Onsager's lower bound for Gd¹⁶⁺

Gd¹⁶⁺ (cadmium-like gadolinium) has 48 electrons and a fixed nucleus, with H = Σᵢ(−½∇ᵢ² − 64/rᵢ) + W (continuum, nonrelativistic, atomic units), where W sums 1/rᵢⱼ over 1128 pairs. Bound its lowest energy E by replacing W with a one-electron potential.

Bounds are rounded outwards (lower ones down, upper ones up). Gaps and percentages come from the printed numbers.

The Hartree–Fock determinant [Kr] 4d¹⁰ 4f² ³H gives E ≤ −10739. Its repulsion, 3369, is a spherical Hartree energy of 3594 less X = 225 for exchange and self-interaction. Dropping W leaves hydrogenic shells with 2, 8, 18 and 20 electrons, so E ≥ −64²(2/2 + 8/8 + 18/18 + 20/32) = −14848.

Smear each electron into a unit cloud ∝ exp(−|x − xᵢ|²/s²). By Newton's theorem two clouds repel by at most 1/rᵢⱼ, and the 48 clouds minus any screening charge σ have positive Coulomb energy, a square that we drop. If σ is a sum of Gaussians with charges q and radii a,

W ≥ Σᵢu(rᵢ) − D,  u(r) = Σq erf(r/√(a² + s²))/r − 1/(√(2π)s),  D = ΣΣqq′/√(π(a² + a′²)).

The electrons are now independent, so E is at least the sum of the 48 lowest levels of −½∇² − 64/r + u, less D. One Gaussian, with q = 39.6, a = 0.2 and s = 0.062, makes u = 39.6 erf(r/√0.043844)/r − 1/(0.062√(2π)) and D = 39.6²/(0.2√(2π)) ≤ 3128.03. Sturm counts bound the levels from below, per electron: 1s² −1842.22, 2s² −320.37, 2p⁶ −316.22, 3s² −82.18, 3p⁶ −76.91, 3d¹⁰ −64.76, 4s² −38.27, 4p⁶ −36.08, 4d¹⁰ −31.63, 4f² −25.53, so E ≥ −8156.30 − 3128.03 ≥ −11285.

Mean radii run from 0.024 to 0.62, so let each electron take, at each r, the allowed s that makes u largest. Each row refits the parameters (the first four rows start from the later ones), and its gap is measured from −10739.

Gaussians in σ | total charge | allowed widths | E ≥ | gap | gap/X | seconds
1 | 39.6 | 0.062 | −11285 | 546 | 2.43 | 1
4 | 47.89 | 0.053 | −11138 | 399 | 1.77 | 1
4 | 48.1 | 0.033, 0.1 | −11016 | 277 | 1.23 | 2
4 | 48.04 | 0.027, 0.062, 0.16 | −10982 | 243 | 1.08 | 2
1 | 38.1 | all | −11171 | 432 | 1.92 | 0.7
2 | 46.2 | all | −10976 | 237 | 1.05 | 0.9
3 | 47.6 | all | −10954 | 215 | 0.956 | 2
4 | 47.8 | all | −10952 | 213 | 0.947 | 4

Of the first row's gap, more Gaussians alone remove 27%, free widths alone 21%, and both 61%.

With the single width 0.053, (q, a) = (0.99, 0.055), (5.8, 0.074), (16.8, 0.17), (24.3, 0.49) gives D ≤ 3364.03 and, per electron, the lower bounds 1s² −1810.34, 2s² −306.43, 2p⁶ −298.12, 3s² −80.79, 3p⁶ −75.35, 3d¹⁰ −63.10, 4s² −30.57, 4p⁶ −28.32, 4d¹⁰ −23.85, 5s² −18.31, so E ≥ −7773.12 − 3364.03 ≥ −11138.

The last row's (q, a) = (1.7, 0.023), (5.7, 0.066), (16.2, 0.17), (24.2, 0.49) gives D ≤ 3510.51 (the unrounded sum of self-energies near 50.1, 196, 616, 477 and cross terms near 156, 181, 94.6, 571, 315, 853). At a few radii, with one term for each Gaussian and the smeared electron's self-energy last, adding the terms as rounded:

r | best s | u(r) | screened charge 64 − ru
0.01 | 0.016 | 66 + 94 + 107 + 56 − 25 = 298 | 61.0
0.02 | 0.018 | 57 + 91 + 106 + 56 − 22 = 288 | 58.2
0.05 | 0.027 | 32.4 + 77.4 + 103.3 + 55.5 − 14.8 = 253.8 | 51.3
0.1 | 0.042 | 16.9 + 53.0 + 94.1 + 54.8 − 9.5 = 209.3 | 43.1
0.2 | 0.069 | 8.5 + 28.4 + 71.0 + 52.3 − 5.8 = 154.4 | 33.1
0.5 | 0.16 | 3.40 + 11.40 + 32.32 + 40.17 − 2.49 = 84.80 | 21.6
1 | 0.36 | 1.70 + 5.70 + 16.19 + 23.72 − 1.11 = 46.20 | 17.8

Its lowest levels, beside those of the bare nucleus:

subshell | electrons | −64²/2n² | level ≥ | running sum
1s | 2 | −2048 | −1764.75 | −3529.50
2s | 2 | −512 | −296.48 | −4122.46
2p | 6 | −512 | −284.11 | −5827.12
3s | 2 | −228 | −77.61 | −5982.34
3p | 6 | −228 | −71.88 | −6413.62
3d | 10 | −228 | −60.88 | −7022.42
4s | 2 | −128 | −26.18 | −7074.78
4p | 6 | −128 | −23.82 | −7217.70
4d | 10 | −128 | −19.51 | −7412.80
4f | 2 | −128 | −14.06 | −7440.92

So E ≥ −7440.92 − 3510.51 ≥ −10952, and the gap of 213 is 2.0% of the upper bound's size and 6.3% of the repulsion. Deleting each Gaussian in turn, without refitting, costs 51, 253, 794 and 528.

Evaluating each step in the determinant splits the gap (uncertified):

source | first row | last row
smearing | 231 | 93
square: clouds about their spherical mean | 166 | 117
square: that mean minus σ | 130 | 1
the rest: orbital relaxation, mesh and rounding | 19 | 2

The hole energy, u minus the potential of σ, stands in for exchange. Per electron:

orbital | ⟨r⟩ | s there | exchange | hole energy | ratio
1s | 0.024 | 0.019 | −22.3 | −33.8 | 1.5
2s | 0.10 | 0.042 | −9.00 | −15.7 | 1.7
2p | 0.086 | 0.038 | −8.92 | −17.4 | 2.0
3s | 0.26 | 0.087 | −4.32 | −7.84 | 1.8
3p | 0.25 | 0.084 | −4.18 | −8.22 | 2.0
3d | 0.22 | 0.075 | −3.98 | −8.64 | 2.2
4s | 0.57 | 0.18 | −2.09 | −3.86 | 1.8
4p | 0.58 | 0.19 | −1.94 | −3.84 | 2.0
4d | 0.60 | 0.19 | −1.62 | −3.69 | 2.3
4f | 0.62 | 0.20 | −1.45 | −3.34 | 2.3

Summed over the determinant's electrons, hole energies overshoot exchange by 23, 64, 78 and 39 in shells n = 1, 2, 3 and 4. The gap is 16 times the 4f orbital's binding energy, 13.0, far too coarse for ionization energies.